Sum-rule bounds on the frontier π polarizability of 1,8-naphthalimide

1,8-Naphthalimide, C₁₂H₇NO₂, has the SMILES O=C1NC(=O)c2cccc3cccc1c23, whose order numbers its heavy atoms. It is held planar, with these (y, z) in Å and their images under y → −y: O1 (2.27, −2.84), C2 (1.26, −2.16), N3 (0, −2.77), C6 (−1.24, −0.68), C7 (−2.43, 0.02), C8 (−2.44, 1.43), C9 (−1.25, 2.13), C10 (0, 1.45), C15 (0, 0.02). Hydrogens lie on the outer bisectors, with N–H = 1.01 Å and C–H = 1.09 Å. Ĥ is the Coulomb Hamiltonian of 8 of its 16 valence π electrons (94 electrons in all are frozen) in 9 orbitals: π₅² π₆² π₇² π₈² of Hartree–Fock (RHF) in 6-31G, and the lowest 5 of the 7 virtual π combinations closest to the STO-3G space. Its rounded integrals define a finite-basis problem, not the continuum one. Energies are in Eh, with totals counted from E(RHF) = −662.473 Eh. The Fock levels are π₅ −0.420 (43% on N3), π₆ −0.415 (16% each on O1 and O5), π₇ −0.350 (21% on C10), π₈ −0.322 (18% each on C14 and C6), π₉ 0.088 (14% each on C11 and C9), π₁₀ 0.179 (31% on C15), π₁₁ 0.193 (12% each on C13 and C7), π₁₂ 0.233 (20% each on C2 and C4) and π₁₃ 0.337 (16% each on C2 and C4). Percentages are uncertified weights of orbitals on atoms and, below, of vectors in excitations i → a of the RHF determinant (only the largest are listed).

ψ is the lowest of 2688 ¹A₁ states (in C₂v). An excited state n, at ω above it, has strength s = |⟨n|Y|ψ⟩|², where Y sums the electrons' coordinates. Bound α_yy = 2Σs/ω, and likewise α_zz, in atomic units, from the sums m_k = Σsωᵏ, which are expectation values in ψ, and a sharp floor under ω. Bounds are rounded outwards. Widths are taken from the printed bounds; other table entries, intermediate steps and diagnostics use unrounded values.

Y takes ψ into 2604 excited ¹B₂ states, as 29% π₈ → π₁₀, 27% π₇ → π₉ and 10% π₅ → π₁₂. The lowest (70% π₇ → π₉) has ω ≥ Δ = 0.266. Both ψ and Δ come from an untimed diagonalization, and are then verified. The sums are m₀ = 14.4793, m₁ = 5.69222, m₂ = 2.30735 and m₃ = 0.979841. Putting every ω at Δ gives Unsöld's α_yy ≤ 2m₀/Δ = 28.959/0.266 ≈ 109. The mean is a₁ = m₁/m₀ = 0.39313, so by convexity α_yy ≥ 28.959/0.39313 ≈ 73.6. With the variance b₁² = m₂/m₀ − a₁² ≈ 0.00481, the worst case is a 2×2 matrix with elements a₁, b₁ and a* that has one level at Δ. That needs a* = 0.266 + 0.00481/(0.39313 − 0.266) ≈ 0.3038, so α_yy ≤ 28.959/(0.39313 − 0.00481/0.3038) ≈ 76.8. From m₃ the true element is a₂ ≈ 0.6526, and 28.959/(0.39313 − 0.00481/0.6526) > 75.06 is a lower bound again. In general the sums through m_2k fix k Lanczos steps, and α_yy = 2m₀/(a₁ − b₁²/(a₂ − b₂²/…)). As the derivatives of 1/ω alternate in sign, this is too low when cut off after a_k (Gauss), and too high when closed by the a* that puts a pole at Δ (Radau):
k | a_k | b_k | a* | α_yy ≥ | ≤ | width/middle
1 | 0.3931 | 0.06932 | 0.3038 | 73.6 | 76.8 | 4.3%
2 | 0.6526 | 0.3033 | 0.5298 | 75.06 | 75.60 | 0.72%
3 | 0.8570 | 0.3606 | 0.6634 | 75.35 | 75.46 | 0.15%
4 | 1.172 | 0.4739 | 0.7077 | 75.403 | 75.429 | 0.034%
5 | 1.280 | 0.6154 | 0.9280 | 75.4149 | 75.4221 | 0.0095%

The 5 steps take 32 ms. At k = 2, Gauss puts the rounded strengths 13.62 at 0.376 and 0.85 at 0.670, and Radau 1.64 at 0.266, 12.68 at 0.403 and 0.16 at 0.906. The uncertified spectrum's main lines are 6.28 at 0.357 (48% π₈ → π₁₀), 3.65 at 0.418 (73% π₇ → π₁₂) and 1.53 at 0.439 (32% π₅ → π₁₂). Radau's pole at Δ gives 16% of its bound, and the real level 5.9% of α_yy. The upper side has 33% of the unrounded slack. The oscillator strengths sum to 2m₁ = 11.4, against 8 active electrons, and Kirkwood's continuum formula 4m₀²/8 = 104.8 is no lower bound here: it exceeds the upper one.

Z takes ψ into 2687 excited ¹A₁ states, as 40% π₈ → π₉, 19% π₇ → π₁₀ and 17% π₆ → π₁₁. The lowest (86% π₈ → π₉) has ω ≥ Δ = 0.263. Here m₀ = 10.58, so α_zz ≤ 21.16/0.263 ≈ 80.5, and then:
k | a_k | b_k | a* | α_zz ≥ | ≤ | width/middle
1 | 0.3817 | 0.09888 | 0.3454 | 55.4 | 59.9 | 7.8%
2 | 0.5584 | 0.3289 | 0.7708 | 58.11 | 59.08 | 1.7%
3 | 0.9367 | 0.3126 | 0.8519 | 58.85 | 59.00 | 0.25%

By each table's last row, the difference α_yy − α_zz lies in [16.4149, 16.5721], and its sign is settled at k = 1. At a frequency ν < 0.266, 2/ω becomes 1/(ω − ν) + 1/(ω + ν). At k = 5, the ν² coefficient of α_yy lies in [543.5, 545.1], and α_yy(ν) in:
ν | k = 1 | k = 2 | k = 5
0.08 | [76.8, 81.1] | [78.54, 79.41] | [79.076, 79.098]
0.16 | [88.2, 99.2] | [91.2, 94.4] | [92.86, 93.07]
0.24 | [117, 210] | [125, 165] | [135.1, 144.1]